Counting the vibrational levels of ⁶³Cu⁺–³⁶Ar

Let ρ = r/(2.4 Å) > 0 be the scaled separation in ⁶³Cu⁺–³⁶Ar, and u = 1/ρ. Without rotation, in cm⁻¹,

H = −B d²/dρ² + V, B = 0.1279, V = −3180u⁴ + 5820u⁶ − 40630u⁸ + 62070u¹⁰ − 34710u¹² + 6900u¹⁴.

B belongs to the reduced mass 22.89 daltons. V was fitted to counterpoise-corrected CCSD(T) energies in a diffuse triple-zeta basis from 1.9 to 7.1 Å (rms error 0.3% of the depth), so its coefficients are not the true long-range constants. The rounded numbers define H, whose continuum starts at 0.

Bound the number N of negative eigenvalues, and the scattering length of this model. All claims are about this model, not about experiment.

Bounds on the scattering length, and figures marked "at least" or "at most", are rounded outwards (lower ones down, upper ones up).

The substitution ψ(ρ) = ρφ(u) turns ⟨H⟩/B into ∫(φ′² + qφ²)du, where bound states have φ(0) = 0, and

q = V/(Bu⁴) ≈ −24860 + 45500u² − 317700u⁴ + 485300u⁶ − 271400u⁸ + 53950u¹⁰.

The long tail is now a finite well, since q ≥ 0 beyond u ≈ 1.21105. Bargmann's bound is the integral of u|q| over that well, about 18232.83 − 24470.76 + 167035.05 − 280692.83 + 184171.2 − 44746.85 = 19528.64, so N ≤ 19528.

The curve Au⁶ − Cu⁴ is solvable at zero energy, by u·exp(−√(A/B)u²/2) times Laguerre polynomials, and gains a level each time C/√(AB) passes 3, 7, 11, …. It lies under V for A = 4900 and C = 8713, as 5533 + 920u² − 40630u⁴ + 62070u⁶ − 34710u⁸ + 6900u¹⁰ ≥ 0. Then C/√(AB) = 348.04, so N ≤ 87.

By Sturm's oscillation theorem, N is the number of nodes of the solution of φ″ = qφ that decays into the repulsive wall; it need not vanish at u = 0. Enclose q between staircases and integrate from a point beyond which q ≥ 0. The higher staircase, started with φ = 0, raises H and can only lose nodes. The lower one, started with φ′ = 0, can only gain them. On 4 steps of 0.31, with the phase 0.31√(−q) of each step in units of π:

u | q at most | phase | nodes so far | q at least | phase | nodes so far
1.24 to 0.93 | 5000 | – | 0 | −35000 | 18.46 | 18
0.93 to 0.62 | −32200 | 17.71 | 18 | −38500 | 19.36 | 38
0.62 to 0.31 | −23000 | 14.96 | 33 | −32300 | 17.73 | 56
0.31 to 0 | −23000 | 14.96 | 48 | −24900 | 15.57 | 71

These staircases give 48 ≤ N ≤ 71. Once the two counts agree, no level crosses zero between the staircases, and the scattering length −2.4φ′(0)/φ(0) Å lies between theirs. Starting from u = 1.3:

steps | N | scattering length (Å) | time
16 | 58 to 65 | no bound | 70 ms
64 | 61 to 63 | no bound | 300 ms
256 | 62 | [−172, 18952] | 20 ms
1024 | 62 | [155, 351] | 80 ms
4096 | 62 | [220, 264] | 300 ms
16384 | 62 | [236, 248] | 1.3 s
65536 | 62 | [240.5, 243.2] | 5.0 s

So ⁶³Cu⁺–³⁶Ar has exactly 62 vibrational levels in this model. Bargmann's integral is 315 times that, and the solvable curve has 25 too many. The semiclassical count, the integer part of ∫√(−q)du/π + 1/4 = 62.319, is right. Gribakin and Flambaum's estimate of the length is −378.433 tan 61.8192580π = 241.40 Å, which is not excluded. Some other isotopes, with 65536 steps:

pair | B | semiclassical | N | scattering length (Å)
⁶⁵Cu⁺–³⁶Ar | 0.1264 | 62.69 | 62 | [−253.5, −250.7]
⁶³Cu⁺–³⁸Ar | 0.1236 | 63.39 | 63 | [138.2, 140.5]
⁶⁵Cu⁺–³⁸Ar | 0.1221 | 63.78 | 63 | [−459.1, −454.4]
⁶³Cu⁺–⁴⁰Ar | 0.1197 | 64.41 | 64 | [112.8, 115.0]

Gaps and ratios use the printed bounds unless stated. Intermediate decimals and uncertified values are each rounded from full precision.